Choosing moments to bound the energy of the cation of acrylamide in the Hubbard model

The neutral parent is C₃H₅NO, with the SMILES C=CC(N)=O. Its five heavy atoms, numbered in that order, have one π orbital each, and the four bonds are 1–2–3–4 and 3–5. The Hamiltonian is H = −t Σ hᵢⱼ + Σ εᵢnᵢ + U Σ nᵢ↑nᵢ↓, where hᵢⱼ = Σσ (c†ᵢσ cⱼσ + h.c.) hops along a bond. Here t = 1 and U = 4, so energies are in units of t. The site energy εᵢ is −3.5 on nitrogen 4, −1 on oxygen 5, and 0 elsewhere.

E₀ is the lowest energy of this finite lattice model with five π electrons. Which of nine families of constraints raise a lower bound on it most cheaply?

Bounds are rounded outwards (lower ones down, upper ones up). Unless stated otherwise, gaps and percentages come from the printed numbers.

The Hückel levels are −3.815, −1.717, −1, 0.429 and 1.602, so five free electrons leave an open shell, with one in the orbital at −1, at a total of −12.06. With the interaction, the best determinant found gives E₀ ≤ −6.85436, and a numerical eigenvector of spin 1/2 over 100 determinants gives E₀ ≤ −7.39809. Their difference, 0.54373, serves as the correlation energy.

A ground state chosen with total Sᶻ = ½ makes the matrix ⟨A†B⟩ positive semidefinite for A, B in any list of operators, and has ⟨A†(Σnᵢ − 5)⟩ = ⟨A†(Sᶻ − ½)⟩ = 0, so the least ⟨H⟩ under these conditions is a lower bound. The first list has 1, cᵢσ, nᵢ, nᵢ↑nᵢ↓, cᵢ↑cᵢ↓, the spins Sᵢ and their adjoints. There are 145 unknown moments, and the bound is −9.72626. No state has the optimal moments found. They make atom 2 empty, single and double with probabilities p₀ = 0.000, p₁ = 1.000 and p₂ = 0.000, for which Cauchy–Schwarz limits √(⟨h₁₂⟩² + ⟨h₂₃⟩²) to √(8p₁)(√p₀ + √p₂) = 0.00, yet they have √(1.848² + 0.765²) = 2.00.

At atom 3 the equations of motion are
  [c₃↑, H] = −c₂↑ − c₄↑ − c₅↑ + 4n₃↓c₃↑,
  [n₃↓c₃↑, H] = 4n₃↓c₃↑ − (n₃↓c₂↑ − S⁻₃c₂↓ + c†₂↓c₃↑c₃↓) − (n₃↓c₄↑ − S⁻₃c₄↓ + c†₄↓c₃↑c₃↓) − (n₃↓c₅↑ − S⁻₃c₅↓ + c†₅↓c₃↑c₃↓).
They suggest some of these nine candidates, each taken together with adjoints, spin-rotated images and i ↔ j:
- Hubbard operators: nᵢ↓cᵢ↑ on the 5 atoms
- bond hops: c†ᵢσ cⱼσ′ on the 4 bonds
- spin-dressed electrons: Sᶻᵢcⱼ↑ + S⁻ᵢcⱼ↓ on the 4 bonds
- charge-dressed electrons: nᵢcⱼ↑ on the 4 bonds
- spin-3/2 operators: S⁺ᵢcⱼ↓ on the 4 bonds
- spin twists: Sᵢ×Sⱼ on the 4 bonds
- distant charge dressings: nᵢcₖ↑ on the 4 pairs i, k two bonds apart
- distant hops: c†ᵢσ cₖσ′ on the 4 pairs i, k two bonds apart
- two-site density matrices: ρ ⪰ 0 on the 4 bonds

Each round tries every candidate left. The table gives the share of the remaining gap that it closes, and in brackets the moments that it adds. Of those that close at least 2% and a third of the round's largest share, the best per added moment is kept. A row ends when its family is kept. We stop after six rounds. Figures for sets whose bounds aren't printed use unrounded values.

candidate | round 1 | round 2 | round 3 | round 4 | round 5 | round 6
Hubbard operators | 87% (60) | 84% (36)
bond hops | 87% (168) | 73% (152) | 16% (152) | 12% (116) | 12% (92) | 15% (68)
spin-dressed electrons | 0% (124) | 61% (100) | 63% (148)
charge-dressed electrons | 61% (112) | 39% (88) | 31% (136) | 35% (184)
spin-3/2 operators | 0% (164) | 25% (144) | 12% (192) | 30% (172) | 27% (204) | 37% (231)
spin twists | 0% (28) | 26% (28) | 1% (28) | 2% (24) | 3% (24) | 4% (24)
distant charge dressings | 11% (112) | 10% (112) | 6% (124) | 4% (213) | 37% (197)
distant hops | 13% (154) | 20% (154) | 2% (138) | 9% (110) | 9% (94) | 15% (82)
two-site density matrices | 64% (24)

round | added | moments | largest block | seconds for the kept set | E₀ ≥ | gap/correlation energy
1 | two-site density matrices | 169 | 14 | 0.2 | −8.23599 | 154%
2 | Hubbard operators | 205 | 14 | 0.2 | −7.53633 | 25%
3 | spin-dressed electrons | 353 | 18 | 0.4 | −7.44933 | 9.4%
4 | charge-dressed electrons | 537 | 26 | 0.9 | −7.43128 | 6.1%
5 | distant charge dressings | 734 | 32 | 1.2 | −7.41915 | 3.9%
6 | bond hops | 802 | 32 | 1.6 | −7.41601 | 3.3%

The spin-dressed electrons work together with the two-site density matrices: they raise the bound by under 0.001 in round 1, but by 0.508 in round 2. Once the Hubbard operators are in, the gain from bond hops falls from 0.613 to 0.023. Leaving one family out of the final set multiplies its gap by 1.04 (two-site density matrices), 3.3 (Hubbard operators), 3.7 (spin-dressed electrons), 2.3 (charge-dressed electrons), 1.63 (distant charge dressings) and 1.18 (bond hops).

Here are some uncertified moments of the optima found, beside the trial state's. Some spin correlations are left out.

moment | round 1 | round 2 | round 6 | trial state
⟨n₁⟩ | 0.956 | 0.937 | 0.918 | 0.918
⟨n₂⟩ | 1.008 | 0.931 | 0.919 | 0.923
⟨n₃⟩ | 0.861 | 0.733 | 0.721 | 0.713
⟨n₄⟩ | 1.196 | 1.426 | 1.477 | 1.482
⟨n₅⟩ | 0.979 | 0.972 | 0.965 | 0.963
⟨n₁↑n₁↓⟩ | 0.061 | 0.049 | 0.054 | 0.055
⟨n₂↑n₂↓⟩ | 0.087 | 0.076 | 0.081 | 0.084
⟨n₃↑n₃↓⟩ | 0.039 | 0.054 | 0.057 | 0.056
⟨n₄↑n₄↓⟩ | 0.204 | 0.436 | 0.487 | 0.492
⟨n₅↑n₅↓⟩ | 0.037 | 0.029 | 0.031 | 0.029
⟨h₁₂⟩ | 1.415 | 1.261 | 1.317 | 1.340
⟨h₂₃⟩ | 1.307 | 0.910 | 0.788 | 0.758
⟨h₃₄⟩ | 1.192 | 1.200 | 1.298 | 1.319
⟨h₃₅⟩ | 0.868 | 0.781 | 0.719 | 0.699
⟨S₁·S₂⟩ | – | – | −0.495 | −0.508
⟨S₂·S₃⟩ | – | – | −0.109 | −0.094
⟨S₃·S₄⟩ | – | – | −0.272 | −0.279
⟨S₃·S₅⟩ | – | – | −0.144 | −0.129

The mean occupations per one-electron orbital, each rounded on its own, are:

level | round 1 | round 2 | round 6 | trial state
−3.815 | 1.536 | 1.729 | 1.790 | 1.799
−1.717 | 1.543 | 1.436 | 1.411 | 1.391
−1.000 | 1.599 | 1.376 | 1.360 | 1.378
0.429 | 0.303 | 0.353 | 0.294 | 0.281
1.602 | 0.019 | 0.106 | 0.144 | 0.151

With the multipliers checked in interval arithmetic, the families kept give −7.41601 ≤ E₀ ≤ −7.39809.